Local energies for Rydberg atoms with blockade on a graph of seven sites and 14 bonds

The bonds ⟨ij⟩ are 1–2, 1–3, 1–4, 2–3, 2–4, 2–5, 3–4, 3–5, 3–6, 3–7, 4–5, 4–6, 4–7, 5–7. Each atom is 0 or 1 (excited, at energy δ), and bonded atoms are never both excited. Each allowed flip has amplitude −g. Enclose the lowest eigenvalue E₀ for
  (a) g = 1 on site 6 and 2 elsewhere; δ = 1 on site 6, −6 on sites 2, 5 and 4 elsewhere
  (b) g = 2; δ = −3

Bounds are rounded outwards (lower ones down, upper ones up). Percentages come from the rounded numbers as printed.

(a) No off-diagonal element is positive, so by Perron–Frobenius some ground state is nonnegative and has every symmetry. Up to the site permutations (3 4) and (1 7)(2 5), the amplitudes (with their weights) are ψ₁ on 0000000 (1), ψ₂ on 1000000 (2), ψ₃ on 0100000 (2), ψ₄ on 0010000 (2), ψ₅ on 0000010 (1), ψ₆ on 1000100 (2), ψ₇ on 1000010 (2), ψ₈ on 1000001 (1), ψ₉ on 0100010 (2), ψ₁₀ on 1000110 (2), ψ₁₁ on 1000011 (1). The weight w counts the configurations that share an amplitude. H is symmetric for the squared norm Σ wψ², and ⟨H⟩ = Σ wψ(Hψ)/Σ wψ². On the amplitudes, H acts as
  (Hψ)₁ = −4ψ₂ − 4ψ₃ − 4ψ₄ − ψ₅
  (Hψ)₂ = −2ψ₁ + 4ψ₂ − 2ψ₆ − ψ₇ − 2ψ₈
  (Hψ)₃ = −2ψ₁ − 6ψ₃ − 2ψ₆ − ψ₉
  (Hψ)₄ = −2ψ₁ + 4ψ₄
  (Hψ)₅ = −ψ₁ + ψ₅ − 4ψ₇ − 4ψ₉
  (Hψ)₆ = −2ψ₂ − 2ψ₃ − 2ψ₆ − ψ₁₀
  (Hψ)₇ = −ψ₂ − 2ψ₅ + 5ψ₇ − 2ψ₁₀ − 2ψ₁₁
  (Hψ)₈ = −4ψ₂ + 8ψ₈ − ψ₁₁
  (Hψ)₉ = −ψ₃ − 2ψ₅ − 5ψ₉ − 2ψ₁₀
  (Hψ)₁₀ = −ψ₆ − 2ψ₇ − 2ψ₉ − ψ₁₀
  (Hψ)₁₁ = −4ψ₇ − ψ₈ + 9ψ₁₁
The row sums are −13, −3, −11, 2, −8, −7, −2, 3, −10, −6, 4, so E₀ ≥ −13 (Gershgorin).

For any positive ψ, the lowest level is a weighted average of the entry-by-entry ratios Hψ/ψ, as the overlap of ψ with that nonnegative ground state shows. So the least ratio is a lower bound (Barta), while ⟨H⟩ is an upper bound. ψ = (3, 1, 4, 1, 2, 2, 1, 1, 3, 2, 1) gives Hψ = (−26, −9, −37, −2, −17, −16, −6, 3, −27, −12, 4), with ratios of about −8.67, −9, −9.25, −2, −8.5, −8, −6, 3, −9, −6, 4. The least gives E₀ ≥ −37/4 = −9.25, and ⟨H⟩ = (−78 − 18 − 296 − 4 − 34 − 64 − 12 + 3 − 162 − 48 + 4)/(9 + 2 + 32 + 2 + 4 + 8 + 2 + 1 + 18 + 8 + 1) = −709/87 ≤ −8.1494.

ψ = (10, 3, 15, 2, 6, 6, 2, 1, 10, 4, 1) gives Hψ = (−86, −24, −132, −12, −52, −52, −15, −5, −85, −34, 0), with ratios of about −8.6, −8, −8.8, −6, −8.67, −8.67, −7.5, −5, −8.5, −8.5, 0. The least gives E₀ ≥ −44/5 = −8.8, and ⟨H⟩ = (−860 − 144 − 3960 − 48 − 312 − 624 − 60 − 5 − 1700 − 272)/(100 + 18 + 450 + 8 + 36 + 72 + 8 + 1 + 200 + 32 + 1) = −7985/926 ≤ −8.6231.

Hence −8.8 ≤ E₀ ≤ −8.6231, a gap of 6.7% of the trial energy's depth below the best unsymmetrized configuration (at −6). Numerically (uncertified) E₀ ≈ −8.6433, so the lower bound has 89% of the slack.

(b) Now
  (Hψ)₁ = −4ψ₂ − 4ψ₃ − 4ψ₄ − 2ψ₅
  (Hψ)₂ = −2ψ₁ − 3ψ₂ − 2ψ₆ − 2ψ₇ − 2ψ₈
  (Hψ)₃ = −2ψ₁ − 3ψ₃ − 2ψ₆ − 2ψ₉
  (Hψ)₄ = −2ψ₁ − 3ψ₄
  (Hψ)₅ = −2ψ₁ − 3ψ₅ − 4ψ₇ − 4ψ₉
  (Hψ)₆ = −2ψ₂ − 2ψ₃ − 6ψ₆ − 2ψ₁₀
  (Hψ)₇ = −2ψ₂ − 2ψ₅ − 6ψ₇ − 2ψ₁₀ − 2ψ₁₁
  (Hψ)₈ = −4ψ₂ − 6ψ₈ − 2ψ₁₁
  (Hψ)₉ = −2ψ₃ − 2ψ₅ − 6ψ₉ − 2ψ₁₀
  (Hψ)₁₀ = −2ψ₆ − 2ψ₇ − 2ψ₉ − 9ψ₁₀
  (Hψ)₁₁ = −4ψ₇ − 2ψ₈ − 9ψ₁₁
The row sums are −14, −11, −9, −5, −13, −12, −14, −12, −12, −15, −15, so E₀ ≥ −15.

ψ = (3, 3, 2, 1, 4, 3, 5, 4, 3, 5, 6) gives Hψ = (−32, −39, −24, −9, −50, −38, −66, −48, −40, −67, −82), with ratios of about −10.67, −13, −12, −9, −12.5, −12.67, −13.2, −12, −13.33, −13.4, −13.67. The least gives E₀ ≥ −41/3 ≥ −13.6667, and ⟨H⟩ = (−96 − 234 − 96 − 18 − 200 − 228 − 660 − 192 − 240 − 670 − 492)/(9 + 18 + 8 + 2 + 16 + 18 + 50 + 16 + 18 + 50 + 36) = −3126/241 ≤ −12.9709.

ψ = (7, 8, 5, 2, 11, 8, 15, 10, 9, 16, 19) gives Hψ = (−82, −104, −63, −20, −143, −106, −198, −130, −118, −208, −251), with ratios of about −11.71, −13, −12.6, −10, −13, −13.25, −13.2, −13, −13.11, −13, −13.21. The least gives E₀ ≥ −53/4 = −13.25, and ⟨H⟩ = (−574 − 1664 − 630 − 80 − 1573 − 1696 − 5940 − 1300 − 2124 − 6656 − 4769)/(49 + 128 + 50 + 8 + 121 + 128 + 450 + 100 + 162 + 512 + 361) ≤ −13.0526.

Hence −13.25 ≤ E₀ ≤ −13.0526, a gap of 4.9% of the trial energy's depth below the best unsymmetrized configuration (at −9). Numerically E₀ ≈ −13.0672, so the lower bound has 93% of the slack.